Finite-size gap criteria for a 6-state chain with a matrix-product ground state

On an infinite chain with the states |0⟩, |1⟩, |2⟩, |3⟩, |4⟩, |5⟩, Ω has amplitudes ⋯A(s₁)A(s₂)⋯, where
A(0) = [[0,0,0], [0,0,0], [2,0,0]]
A(1) = [[0,0,0], [0,0,0], [0,2,0]]
A(2) = [[0,0,1], [0,0,0], [0,0,0]]
A(3) = [[0,1,0], [0,0,0], [0,0,0]]
A(4) = [[0,0,0], [0,1,0], [0,0,1]]
A(5) = [[0,1,0], [0,0,1], [0,0,0]]
In H = Σhᵢ, each h projects 2 adjacent sites on the kernel of their density matrix in Ω. Bound the bulk gap Δ.

All bounds are rounded outwards (lower ones down, upper ones up). The percentage width comes from the printed bounds, as does the percentage after “at least”, which is rounded down.

The entries of A(s₁)A(s₂) give the 2-site states that occur in Ω:
(1,1): 2|20⟩
(1,2): 2|21⟩ + |34⟩ + |54⟩
(1,3): |24⟩ + |35⟩ + |55⟩
(2,1): 2|50⟩
(2,2): |44⟩ + 2|51⟩
(2,3): |45⟩ + |54⟩
(3,1): 2|40⟩
(3,2): 2|03⟩ + 2|05⟩ + 2|14⟩ + 2|41⟩
(3,3): 2|02⟩ + 2|15⟩ + |44⟩
They span 9 of 36 dimensions. Products of length 2 span all 3×3 matrices and 3 sites have exactly 9 zero-energy states. So on any longer stretch those differ only by their end indices, and Ω is the infinite chain's only one. The range of h is the orthogonal complement, spanned by these orthogonal vectors (squared norms in brackets):
φ₁ = |00⟩ (1); φ₂ = |01⟩ (1); φ₃ = |04⟩ (1); φ₄ = |10⟩ (1); φ₅ = |11⟩ (1); φ₆ = |12⟩ (1); φ₇ = |13⟩ (1); φ₈ = |22⟩ (1); φ₉ = |23⟩ (1); φ₁₀ = |25⟩ (1); φ₁₁ = |30⟩ (1); φ₁₂ = |31⟩ (1); φ₁₃ = |32⟩ (1); φ₁₄ = |33⟩ (1); φ₁₅ = |42⟩ (1); φ₁₆ = |43⟩ (1); φ₁₇ = |52⟩ (1); φ₁₈ = |53⟩ (1)
φ₁₉ = |02⟩ − |15⟩ (2); φ₂₀ = |02⟩ + |15⟩ − 4|44⟩ + 2|51⟩ (22)
φ₂₁ = |03⟩ − |05⟩ (2); φ₂₂ = |14⟩ − |41⟩ (2); φ₂₃ = |03⟩ + |05⟩ − |14⟩ − |41⟩ (4)
φ₂₄ = |34⟩ + |45⟩ − |54⟩ (3); φ₂₅ = 3|21⟩ − 4|34⟩ + 2|45⟩ − 2|54⟩ (33)
φ₂₆ = |24⟩ − |35⟩ (2); φ₂₇ = |24⟩ + |35⟩ − 2|55⟩ (6)

H² is H plus anticommutators, and only those of overlapping terms can be negative. Projectors obey {h₁,h₂} ≥ −c(h₁ + h₂), where c² is the largest eigenvalue x < 1 of h₁h₂. Its distinct blocks with such an x above 0, with the inner products of the unnormalized vectors:
φ₁|2⟩, φ₂|5⟩, φ₃|4⟩, φ₄|3⟩, φ₄|5⟩, φ₅|4⟩, φ₂₁|1⟩, φ₂₂|1⟩, φ₂₃|1⟩ against |4⟩φ₅, |0⟩φ₁₂, |0⟩φ₁₉, |0⟩φ₂₀, |1⟩φ₂₁, |1⟩φ₂₂, |1⟩φ₂₃: [[0,0,1,1,0,0,0], [0,0,−1,1,0,0,0], [0,0,0,−4,0,0,0], [0,0,0,0,1,0,1], [0,0,0,0,−1,0,1], [0,0,0,0,0,1,−1], [0,1,0,−2,0,0,0], [−1,0,0,0,0,−1,−1], [−1,1,0,2,0,1,1]]; (176x − 47)(x − 1)⁶ = 0; x = 47/176
φ₁₉|0⟩, φ₂₀|0⟩ against |5⟩φ₄: [[0], [2]]; 11x − 2 = 0; x = 2/11
φ₃|5⟩, φ₄|2⟩, φ₅|5⟩, φ₁₉|1⟩, φ₂₀|1⟩, φ₂₁|4⟩, φ₂₂|4⟩, φ₂₃|4⟩ against |5⟩φ₅, |1⟩φ₁₉, |1⟩φ₂₀, |4⟩φ₂₁, |4⟩φ₂₂, |4⟩φ₂₃, |0⟩φ₂₄, |0⟩φ₂₅: [[0,0,0,0,0,0,1,2], [0,1,1,0,0,0,0,0], [0,−1,1,0,0,0,0,0], [0,0,−2,0,0,0,0,3], [2,0,2,0,4,4,0,3], [0,0,0,0,0,0,2,−2], [0,0,−4,0,−1,1,0,0], [0,0,4,0,−1,1,0,−6]]; (x − 1)⁴(1936x² − 1217x + 121) = 0; x = 0.5048
On the 20 states connected to |024⟩ h₁ and h₂ have ranks 12 and 13; (x − 1)⁷(2811072x⁴ − 2373536x³ + 571784x² − 37387x + 715) = 0; x = 0.4679
On the 20 states connected to |025⟩ h₁ and h₂ have ranks 12 and 12; (x − 1)⁶(5797836x⁵ − 5410515x⁴ + 1568303x³ − 157177x² + 4210x − 32) = 0; x = 0.4831
φ₂₁|0⟩, φ₂₂|0⟩, φ₂₃|0⟩ against |4⟩φ₄, |0⟩φ₁₁: [[0,1], [−1,0], [−1,1]]; (2x − 1)(x − 1) = 0; x = 1/2
On the 15 states connected to |202⟩ h₁ and h₂ have ranks 11 and 8; (x − 1)⁵(131769x³ − 107811x² + 20856x − 640) = 0; x = 0.5433
φ₂₄|0⟩, φ₂₅|0⟩ against |2⟩φ₄: [[0], [3]]; 11x − 3 = 0; x = 3/11
φ₈|1⟩, φ₉|4⟩, φ₁₀|4⟩, φ₁₃|4⟩, φ₁₄|5⟩, φ₁₇|4⟩, φ₁₈|5⟩, φ₂₆|5⟩, φ₂₇|5⟩ against |2⟩φ₂₄, |2⟩φ₂₅, |3⟩φ₂₆, |5⟩φ₂₆, |3⟩φ₂₇, |5⟩φ₂₇: [[0,3,0,0,0,0], [1,−4,0,0,0,0], [−1,−2,0,0,0,0], [0,0,1,0,1,0], [0,0,−1,0,1,0], [0,0,0,1,0,1], [0,0,0,−1,0,1], [1,2,0,0,2,0], [1,2,0,0,−2,4]]; (99x − 40)(x − 1)⁵ = 0; x = 40/99
So c ≤ 0.738: H² ≥ (1 − 2c)H has coefficient −0.476 and fails.

Finite-size criteria. Let εₘ be the least nonzero level of m consecutive terms. Here ε₄ ≥ 0.2081, so for weights wⱼ the translates of (Σwⱼhⱼ)² sum to at least ε₄(Σwⱼ)²H/4, by Cauchy–Schwarz. That sum counts the products of terms n apart with weight qₙ = Σwⱼwⱼ₊ₙ. Compared with q₁H², it lacks only products of commuting terms, which are ≥ 0, and h² = h bounds its excess.
Knabe's flat weights: w = (1, 1, 1, 1), q = (4, 3, 2, 1), so 3H² + H ≥ (4²/4)·0.2081H, which is empty unless ε₄ > 1/4.
Gosset and Mozgunov's j(m + 1 − j): w = (2, 3, 3, 2), q = (26, 21, 12, 4), so 21H² + 5H ≥ (10²/4)·0.2081H, and Δ ≥ 0.00964.

The transfer map E(X) = ΣA(s)XA(s)ᵀ is [[0,2,1], [0,1,1], [4,4,1]] on X₁₁,X₂₂,X₃₃, [[0,1], [0,1]] on X₁₂,X₂₃ (likewise transposed) and 0 on X₁₃ (likewise transposed). From (x + 1)²x⁴(x − 1)²(x − 4) = 0 its top eigenvalue is λ = 4, with left eigenvector L = diag(1, 2, 1) and right R = diag(5, 4, 12). The next in modulus is 1, so the correlation length is 0.721.

Upper bound. Superpose, with phases zˣ = e^(ikx), the states in which site x has B in place of A, where B(0) = 3e₃₁, B(1) = 0, B(2) = 0, B(3) = 0, B(4) = −e₂₂, B(5) = −e₂₃ in matrix units eᵢⱼ. A term of H feels only the copies with B under it, and each φ with N ≠ 0 contributes:
φ | N = ⟨φ|BA + zAB⟩ | tr(N†LNR)/‖φ‖²
φ₁₉ | (3+2z)e₃₃ | 78 + 72 cos k
φ₂₀ | 4ze₂₂ + (3−2z)e₃₃ | 142/11 − (72/11) cos k
φ₂₂ | −2ze₃₂ | 8
φ₂₃ | (6+2z)e₃₂ | 40 + 24 cos k
φ₂₄ | −ze₂₃ | 8
φ₂₅ | 6ze₁₂ − 2ze₂₃ | 80/11
φ₂₆ | ze₁₃ | 6
φ₂₇ | ze₁₃ | 2
The sum 1784/11 + (984/11) cos k, over λ²tr(LR) = 400, is the energy per site: 2/11 at k = π. Less their component −1/50 along Ω, copies 0,1,2,3 sites apart overlap by 481/625, −44/625, 0.0171, −83/20000, and the Fourier sum of all overlaps is the squared norm per site, 43/45. So Δ ≤ 90/473. The single mode Σₓe^(ikx)(Oₓ − ⟨O⟩)Ω with O = |0⟩⟨0| and k = π gives 87/220. Optimizing B on 1, 2 sites (45, 270 parameters, 0.3 s) gives Δ ≤ 0.188, 0.172 at k = π.

The lower bounds from each length follow, except Knabe's, which is never positive. A semidefinite program also finds a γ for which H² − γH splits into positive m-term pieces and positive distant products, so Δ ≥ γ.
m | largest matrix | εₘ ≥ | Gosset–Mozgunov | unknowns in the program | γ | seconds
2 | 20 | 0.2628 | none | 33 | fails (≈ −0.22) | 0.1
3 | 98 | 0.2219 | none | 824 | 0.157 | 3
4 | 502 | 0.2081 | 0.00964 | – | not run | 1

So 0.157 ≤ Δ ≤ 0.172, a width of 8.7% of the upper bound. The level ε₄ exceeds Δ by at least 20%.

Multiplying A(0) by t and rebuilding h gives these brackets, from γ on 3 terms and B on 1 site:
t | correlation length | Δ
1/3 | 0.874 | 0.202 to 0.248
1/2 | 0.837 | 0.215 to 0.268
1 | 0.721 | 0.157 to 0.188
2 | 1.36 | 0.0343 to 0.0594
3 | 2.02 | 0 to 0.0224